When does the finite-range well (1 − √r)²/r first bind in two dimensions, |m| = 1? Pointwise and averaged bounds

Take H = −∇² − g v(r) (ħ = 1, mass ½) in the continuum in two dimensions, with v(r) = (1 − √r)²/r for r < 1 and v = 0 beyond. Bound states with |m| = 1 appear at g = g₁, g₂, …. Write the radial function at zero energy as r f, and bound g₁ by iterating from f₀ = 1. Compare the start 1 − 2r/3, and the case of |m| = 2.

Bounds are rounded outwards (lower ones down, upper ones up), and Temple's parameter ρ is rounded down. Errors and gaps come from the printed numbers.

Let h = Gf be the bounded solution of −h″ − 3h′/r = v f on r ≤ 1 with h′(1) = −2h(1), which joins on to the radial function 1/r outside. G has a positive kernel and eigenvalues 1/gⱼ, so g₁ lies between the extremes of f/Gf for any positive f (Collatz–Wielandt). Put fₙ₊₁ = Gfₙ.

v f₀ = 1/r − 2/√r + 1
f₁ = 1/12 − r/3 + 8r^(3/2)/21 − r²/8
f₀/f₁ has its minimum 1/(1/12) = 12 at r = 0, and has its maximum 1/(1/168) = 168 at r = 1.
v f₁ = 1/(12r) − 1/(6√r) − 1/4 + 22√r/21 − 205r/168 + 53r^(3/2)/84 − r²/8
f₂ = 67/15680 − r/36 + 2r^(3/2)/63 + r²/32 − 88r^(5/2)/945 + 41r³/504 − 53r^(7/2)/1617 + r⁴/192
f₁/f₂ has its minimum (1/12)/(67/15680) = 3920/201 ≈ 19.502 at r = 0, and has its maximum (1/168)/(5/33264) = 198/5 = 39.6 at r = 1. Then f₃ and f₄ are found in the same way, but not written out.

G is symmetric, so aᵢ₊ⱼ = ∫₀¹ r³ v fᵢ fⱼ dr depends only on i + j, and each aₖ/aₖ₊₁ is a Rayleigh quotient above g₁.
a₀ = 1/3 − 4/7 + 1/4 = 1/84 ≈ 0.01190476
a₁ = 1/36 − 1/21 − 1/16 + 44/189 − 41/168 + 53/462 − 1/48 = 5/16632 ≈ 0.0003006253, a₀/a₁ = 198/5 = 39.6
a₂ = 8887/924618240 ≈ 9.611534×10⁻⁶, a₁/a₂ = 3057600/97757 ≈ 31.27756
a₃ ≈ 3.2941389×10⁻⁷, a₂/a₃ = 189453066/6493081 ≈ 29.17768
a₄ ≈ 1.1568512×10⁻⁸, a₃/a₄ ≈ 28.47504

Temple's inequality needs a number ρ ≤ g₂. Here Tr G = ∫₀¹ r v dr/2 = 1/12 ≈ 0.083333, so g₁ ≤ a₁/a₂ ≤ 31.28 gives g₂ ≥ 1/(1/12 − 1/31.28) ≥ 19.4, which is no use, being below g₁. Likewise Tr G² = 113/70560 ≈ 0.0016015 gives g₂ ≥ 41.5. With ρ = 41.5, g₁ ≥ (ρaₖ₊₁ − aₖ)/(ρaₖ₊₂ − aₖ₊₁) if the numerator is positive, and k = 0 gives about 0.000571188/0.0000982534. The row for fₙ gives the extremes of fₙ₋₁/fₙ, and then Temple's lower and Rayleigh's upper bound from the unrounded moments up to a₂ₙ, each pair with its relative gap.

iterate | least ratio | greatest | gap/g₁ | Temple | Rayleigh | gap/g₁
f₁ | 12.0 | 168 | 556% | 5.8 | 31.3 | 91%
f₂ | 19.5 | 39.6 | 72% | 26.9 | 28.48 | 5.6%
f₃ | 23.7 | 31.3 | 27% | 27.89 | 28.111 | 0.79%
f₄ | 26.0 | 29.2 | 11% | 28.016 | 28.053 | 0.13%

A validated node count gives 28.0402 < g₁ < 28.0403, and g₂ ≈ 67.87. Measured from the middle of that interval, the last step divided the least ratio's error by 2.1 and Rayleigh's by 5.5. Knowing g₂ ≥ 67.8 would raise Temple's bound at f₂ to 27.966, and cut its error from 4.1% to 0.26%.

Starting instead from f₀ = 1 − 2r/3:
v f₀ = 1/r − 2/√r + 1/3 + 4√r/3 − 2r/3
f₁ = 13/180 − r/3 + 8r^(3/2)/21 − r²/24 − 16r^(5/2)/135 + 2r³/45
f₀/f₁ has its minimum 1/(13/180) = 180/13 ≈ 13.846 at r = 0, and has its maximum (1/3)/(31/7560) = 2520/31 ≈ 81.290 at r = 1.
v f₁ = 13/(180r) − 13/(90√r) − 47/180 + 22√r/21 − 191r/168 + 1307r^(3/2)/3780 + 259r²/1080 − 28r^(5/2)/135 + 2r³/45
f₂ = 66607/19051200 − 13r/540 + 26r^(3/2)/945 + 47r²/1440 − 88r^(5/2)/945 + 191r³/2520 − 1307r^(7/2)/72765 − 259r⁴/25920 + 112r^(9/2)/15795 − 2r⁵/1575
f₁/f₂ has its minimum (13/180)/(66607/19051200) = 1375920/66607 ≈ 20.657 at r = 0, and has its maximum (31/7560)/(733/6486480) = 26598/733 ≈ 36.286 at r = 1.
a₀ = 1/3 − 4/7 − 1/12 + 16/27 − 8/45 − 16/99 + 2/27 = 9/1540 ≈ 0.005844156
a₁ = 641/3742200 ≈ 0.0001712896, a₀/a₁ = 21870/641 ≈ 34.11856
a₂ ≈ 5.707751×10⁻⁶, a₁/a₂ ≈ 30.01000
So a₁/a₂ gives g₁ ≤ 30.1, an error of 7.3% instead of 12%, and f₁/f₂ lies between 20.6 and 36.3, a gap of 56% instead of 72%.

For |m| = 2, the radial function is r²f, −h″ − 5h′/r = v f with h′(1) = −4h(1), and aᵢ₊ⱼ = ∫₀¹ r⁵ v fᵢ fⱼ dr. From f₀ = 1:
v f₀ = 1/r − 2/√r + 1
f₁ = 1/24 − r/5 + 8r^(3/2)/33 − r²/12
f₀/f₁ has its minimum 1/(1/24) = 24 at r = 0, and has its maximum 1/(1/1320) = 1320 at r = 1.
v f₁ = 1/(24r) − 1/(12√r) − 19/120 + 106√r/165 − 169r/220 + 9r^(3/2)/22 − r²/12
f₂ = 541/554400 − r/120 + r^(3/2)/99 + 19r²/1440 − 424r^(5/2)/10725 + 169r³/4620 − 6r^(7/2)/385 + r⁴/384
f₁/f₂ has its minimum (1/24)/(541/554400) = 23100/541 ≈ 42.699 at r = 0, and has its maximum (1/1320)/(23/5765760) = 4368/23 ≈ 189.91 at r = 1.
a₀ = 1/5 − 4/11 + 1/6 = 1/330 ≈ 0.003030303
a₁ = 1/120 − 1/66 − 19/720 + 212/2145 − 169/1540 + 3/55 − 1/96 = 23/1441440 ≈ 0.00001595627, a₀/a₁ = 4368/23 ≈ 189.9130
a₂ = 1471/11297286000 ≈ 1.302083×10⁻⁷, a₁/a₂ = 360525/2942 ≈ 122.5442
a₃ ≈ 1.25883727×10⁻⁹, a₂/a₃ ≈ 103.4353
a₄ ≈ 1.31594392×10⁻¹¹, a₃/a₄ ≈ 95.66040
Tr G³ = 14477/7610803200 ≈ 1.9022×10⁻⁶ and g₁ ≤ a₁/a₂ ≤ 122.55 allow ρ = 90.2. That is too low for Temple's inequality at f₂, so the least value of f₁/f₂ and the quotient a₃/a₄ leave 42.6 ≤ g₁ ≤ 95.7.